Free energy of a mixed-spin Heisenberg cluster of five sites

Quantum spins a, b, c, d of size 2 and e of size 1 have H = ΣJ S·S′ = a·e + b·e + c·e + d·e. With ħ and Boltzmann's constant 1, bound F = −T ln Z at T = 2.

Bounds are rounded outwards (lower ones down, upper ones up), and the gaps between them come from the printed numbers.

There are 5⁴ × 3 = 1875 states. With X = S(S + 1) = 6 and 2, the means mₙ of Hⁿ over them are m₁ = 0, m₂ = ΣJ²XX′/3 = (4×2×6)/3 = 16 and, with no triangles, m₃ = −ΣJ³XX′/6 = −(4×2×6)/6 = −8. Exact integer traces give the next ones as 576, −856, 26768, −65352.

Adding angular momenta, e·(a + b + c + d) ≥ −9, so H ≥ −9. Parallel spins give the ceiling 8.

Z/1875 is the mean over the spectrum of φ(x) = exp(−(1/2)x), whose derivatives alternate in sign. A Gauss, Radau or Lobatto rule replaces the spectrum by a few weighted nodes with the same first K moments. It fixes none, one or both of those two ends as nodes, and the others are the roots of an orthogonal polynomial. By Hermite's remainder it overestimates Z if it has a node at −9, and otherwise underestimates it.
K = 2: Radau gives (16/97) φ(−9) + (81/97) φ(16/9) ≈ 14.85 + 0.34, so F ≥ −20.515.
   Radau gives (4/5) φ(−2) + (1/5) φ(8) ≈ 2.1746 + 0.0037, so F ≤ −16.629.
K = 3: Lobatto gives (52/527) φ(−9) + 0.7765 φ(−1/7) + (121/969) φ(8) ≈ 8.882 + 0.834 + 0.002, so F ≥ −19.621.
   Gauss, from the roots of 2x² + x − 32, gives 0.4688 φ((−1 − √257)/4) + 0.5312 φ((−1 + √257)/4) ≈ 3.941 + 0.081, so F ≤ −17.856.
K = 4: Radau, from the roots of 121x² − 295x − 1304, gives (79/1394) φ(−9) + 0.5630 φ(−2.283) + 0.3803 φ(4.721) ≈ 5.101 + 1.763 + 0.036, so F ≥ −18.936.
   Radau, from the roots of 13x² + 46x − 129, gives 0.31800 φ(−5.3822) + 0.6082 φ(1.844) + (79/1071) φ(8) ≈ 4.690 + 0.242 + 0.001, so F ≤ −18.264.
K = 5: Lobatto, from the roots of 85x² + 31x − 882, gives (334/8109) φ(−9) + 0.4336 φ(−3.409) + 0.4748 φ(3.044) + 0.05040 φ(8) ≈ 3.708 + 2.384 + 0.104 + 0.001, so F ≥ −18.721.
   Gauss, from the roots of 79x³ + 110x² − 2789x − 1128, gives 0.1889 φ(−6.492) + 0.5482 φ(−0.3999) + 0.2629 φ(5.499) ≈ 4.852 + 0.670 + 0.017, so F ≤ −18.496.
K = 6: Radau, from the roots of x³ − 1.886x² − 27.31x + 21.05, gives 0.027846 φ(−9) + 0.2780 φ(−4.768) + 0.48916 φ(0.7475) + 0.20496 φ(5.906) ≈ 2.507 + 3.016 + 0.337 + 0.011, so F ≥ −18.613.
   Radau, from the roots of 167x³ + 716x² − 4185x − 7182, gives 0.14074 φ(−6.992) + 0.4830 φ(−1.473) + 0.34381 φ(4.177) + 0.032405 φ(8) ≈ 4.642 + 1.009 + 0.043 + 0.001, so F ≤ −18.551.

Twenty traces took 1 s. Gaps are relative to −T ln 1875 − F, which is 3.50 at the last row's midpoint, and K = 11 is skipped.
K | F ≥ | F ≤ | gap
6 | −18.613 | −18.551 | 1.8%
7 | −18.585 | −18.569 | 0.46%
8 | −18.5792 | −18.5756 | 0.10%
9 | −18.57796 | −18.57725 | 0.020%
10 | −18.57768 | −18.57753 | 0.0043%
12 | −18.5775994 | −18.5775958 | 0.00010%
For the lower bound at K = 6, the bond-by-bond floor −12 gives −18.680.

Lieb's coherent-state bounds put Z/1875 between those of classical spins of lengths S and S + 1. On this tree they are products of sinh(u)/u over bonds, where u is |J|/T times the two lengths. The shorter spins have u = 1 (×4) and the longer ones 3 (×4), so −24.72 ≤ F ≤ −16.36.

The susceptibility has χT = tr M²e^(−H/T)/Z, with M = ΣSᶻ. The same rules bound that trace, on the spectrum weighted by M², and it is divided by the opposite bound on Z. The mean of M² over all states is ΣX/3 = 26/3, that of M²H is (2/9)ΣJXX′ = 32/3, and higher powers of H give 592/3, 848/3, 25360/3, 13232/3. With K = 12:
T | F ≥ | F ≤ | χT ≥ | χT ≤
8 | −61.296 | −61.295 | 7.823 | 7.824
4 | −32.105 | −32.104 | 7.922 | 7.923
2 | −18.578 | −18.577 | 9.676 | 9.677
1 | −12.821 | −12.819 | 13.37 | 13.41
1/2 | −10.56 | −10.50 | 15.79 | 18.22